A correlation in the repulsive lattice gas on the stacked honeycomb lattice

The infinite stacked honeycomb lattice has sites A and B in each cell (x,y,z). The bonds are A–A(0,0,1), A–B, A–B(−1,0,0), A–B(0,−1,0), B–B(0,0,1) and their translates, where a bare letter means cell 0. Each site holds n = 0 or 1 particles. The Boltzmann weight has a factor (1/2)^(nᵢnⱼ) for each bond and (1/2)^nᵢ for each site. Bound ⟨nᵢnⱼ⟩ on sites A and B(0,−1,0), averaged over the lattice's symmetries, in any periodic Gibbs state.

Bounds are rounded outwards (lower ones down, upper ones up), and the gaps between them come from the printed numbers.

Averaging over lattice symmetries keeps a state Gibbs. In a Gibbs state any finite set of free sites has Boltzmann probabilities given its boundary (the Dobrushin–Lanford–Ruelle equations), but the boundary's distribution is unknown. So any quantity's average lies between its least and greatest conditional mean, and terms that average to zero by symmetry may be added to it first. The tables give these conditional means, with one boundary state for each distinct row of means, and in each ⟨X⟩ is the wanted average.

Let site 0 = A be free, with the boundary 1 = A(0,0,1), 2 = A(0,0,−1), 3 = B, 4 = B(−1,0,0), 5 = B(0,−1,0). Take X = (n₀n₃ + n₀n₄ + n₀n₅)/3, Y = n₀, V = (n₃ + n₄ + n₅)/3 and W = (n₁ + n₂)/2. By symmetry ⟨Y⟩ = ⟨V⟩ and ⟨W⟩ = ⟨V⟩.
boundary | odds 0:1 | X | Y | V | W | X + (1/85)(Y − V) + (1/33)(W − V) | X + (7/57)(Y − V) + (1/36)(W − V)
00000 | 2:1 | 0 | 1/3 | 0 | 0 | 0.004 | 0.041
00001 | 4:1 | 1/15 | 1/5 | 1/3 | 0 | 0.055 | 0.041
00011 | 8:1 | 2/27 | 1/9 | 2/3 | 0 | 0.047 | −0.013
00111 | 16:1 | 1/17 | 1/17 | 1 | 0 | 0.017 | −0.085
01000 | 4:1 | 0 | 1/5 | 0 | 1/2 | 0.018 | 0.038
01001 | 8:1 | 1/27 | 1/9 | 1/3 | 1/2 | 0.039 | 0.014
01011 | 16:1 | 2/51 | 1/17 | 2/3 | 1/2 | 0.027 | −0.040
01111 | 32:1 | 1/33 | 1/33 | 1 | 1/2 | 7/1870 | −0.103
11000 | 8:1 | 0 | 1/9 | 0 | 1 | 0.032 | 85/2052
11001 | 16:1 | 1/51 | 1/17 | 1/3 | 1 | 0.037 | 0.004
11011 | 32:1 | 2/99 | 1/33 | 2/3 | 1 | 0.023 | −0.049
11111 | 64:1 | 1/65 | 1/65 | 1 | 1 | 0.004 | −0.106
X + (1/85)(Y − V) + (1/33)(W − V) is least at 01111, so ⟨X⟩ ≥ 7/1870. X + (7/57)(Y − V) + (1/36)(W − V) is greatest at 11000, so ⟨X⟩ ≤ 85/2052.

Let sites 0 = B(−1,0,0) and 1 = A be free, with the boundary 2 = A(−1,0,0), 3 = A(−1,1,0), 4 = B(−1,0,1), 5 = B(−1,0,−1), 6 = A(0,0,1), 7 = A(0,0,−1), 8 = B, 9 = B(0,−1,0). Take X = n₀n₁, Y = (n₀ + n₁)/2, V = (n₂ + n₃ + n₄ + n₅ + n₆ + n₇ + n₈ + n₉)/8 and W = (n₄n₆ + n₅n₇)/2. By symmetry ⟨Y⟩ = ⟨V⟩ and ⟨X⟩ = ⟨W⟩.
boundary | odds 00:01:10:11 | X | Y | V | W | X − (9/91)(Y − V) + (1/125)(X − W) | X − (1/17)(Y − V) + (1/59)(X − W)
00000000 | 8:4:4:1 | 1/17 | 5/17 | 0 | 0 | 0.030 | 725/17051
00000001 | 16:4:8:1 | 1/29 | 7/29 | 1/8 | 0 | 0.0232 | 0.028
00000011 | 32:4:16:1 | 1/53 | 11/53 | 1/4 | 0 | 0.0232 | 0.022
00000111 | 64:4:32:1 | 1/101 | 19/101 | 3/8 | 0 | 0.028 | 0.021
00001111 | 128:4:64:1 | 1/197 | 35/197 | 1/2 | 0 | 0.037 | 0.024
00010001 | 32:8:8:1 | 1/49 | 9/49 | 1/4 | 0 | 0.027 | 0.025
00010011 | 64:8:16:1 | 1/89 | 13/89 | 3/8 | 0 | 0.034 | 0.025
00010100 | 32:8:8:1 | 1/49 | 9/49 | 1/4 | 1/2 | 0.0231 | 0.016
00010101 | 64:8:16:1 | 1/89 | 13/89 | 3/8 | 1/2 | 0.030 | 0.016
00010111 | 128:8:32:1 | 1/169 | 21/169 | 1/2 | 1/2 | 0.039 | 0.020
00011011 | 128:8:32:1 | 1/169 | 21/169 | 1/2 | 0 | 0.043 | 0.028
00011111 | 256:8:64:1 | 1/329 | 37/329 | 5/8 | 1/2 | 0.050 | 0.025
00110011 | 128:16:16:1 | 1/161 | 17/161 | 1/2 | 0 | 0.045 | 0.030
00110101 | 128:16:16:1 | 1/161 | 17/161 | 1/2 | 1/2 | 0.041 | 0.021
00110111 | 256:16:32:1 | 1/305 | 5/61 | 5/8 | 1/2 | 0.053 | 0.027
00111100 | 128:16:16:1 | 1/161 | 17/161 | 1/2 | 1 | 0.037 | 0.013
00111101 | 256:16:32:1 | 1/305 | 5/61 | 5/8 | 1 | 0.049 | 0.018
00111111 | 512:16:64:1 | 1/593 | 41/593 | 3/4 | 1 | 0.061 | 0.025
01001111 | 256:8:64:1 | 1/329 | 37/329 | 5/8 | 0 | 0.054 | 0.033
01011011 | 256:16:32:1 | 1/305 | 5/61 | 5/8 | 0 | 0.057 | 0.035
01011111 | 512:16:64:1 | 1/593 | 41/593 | 3/4 | 1/2 | 0.065 | 0.033
01110111 | 512:32:32:1 | 1/577 | 33/577 | 3/4 | 1/2 | 0.066 | 0.034
01111101 | 512:32:32:1 | 1/577 | 33/577 | 3/4 | 1 | 0.062 | 0.026
01111111 | 1024:32:64:1 | 1/1121 | 49/1121 | 7/8 | 1 | 0.075 | 0.033
11001111 | 512:16:64:1 | 1/593 | 41/593 | 3/4 | 0 | 0.069 | 0.042
11011011 | 512:32:32:1 | 1/577 | 33/577 | 3/4 | 0 | 0.070 | 0.0425
11011111 | 1024:32:64:1 | 1/1121 | 49/1121 | 7/8 | 1/2 | 0.079 | 0.041
11111111 | 2048:64:64:1 | 1/2177 | 65/2177 | 1 | 1 | 0.088 | 0.041
X − (9/91)(Y − V) + (1/125)(X − W) is least at 00010100, so ⟨X⟩ ≥ 0.0231. X − (1/17)(Y − V) + (1/59)(X − W) is greatest at 00000000, so ⟨X⟩ ≤ 725/17051.

Using every such identity gives a linear program for the boundary states' probabilities. Each row below adds one set of free sites, which replaces any that it contains. Gaps are relative to |⟨nᵢnⱼ⟩|, which is 0.0275 at the last row's midpoint.
region added | unknowns | ⟨nᵢnⱼ⟩ ≥ | ⟨nᵢnⱼ⟩ ≤ | gap | time
each single site | 12 | 0.003 | 0.042 | 142% | <0.01 s
B(−1,0,0), A | 58 | 0.0242 | 0.0335 | 34% | 0.01 s
A, A(0,0,1) | 104 | 0.0242 | 0.0314 | 26% | 0.03 s
B(−1,0,0), A, A(0,0,1) | 576 | 0.0259 | 0.0300 | 15% | 0.4 s
B(0,−1,0), A(1,−1,0), A | 1,200 | 0.0263 | 0.0286 | 8.4% | 3 s
B(−1,0,0), A, B(−1,0,1), A(0,0,1) | 1,216 | 0.0263 | 0.0286 | 8.4% | 2 s

In row 4, the range is [0.0008, 0.0576] from one region and its own symmetries alone, [0.0237, 0.0386] with identities between single sites and [0.0255, 0.0301] with those between pairs. The largest shifts, in total variation, that each neighbour alone can cause in a site's distribution sum to as much as 5×2/15 ≈ 0.667, so Dobrushin's criterion proves the Gibbs state unique. With the weight (1/2)^(nᵢnⱼ) changed to w^(nᵢnⱼ), row 4 gives [0.0060, 0.0101] at w = 1/5, [0.0131, 0.0179] at w = 1/3, [0.0443, 0.0469] at w = 2/3 and [0.0648, 0.0661] at w = 4/5.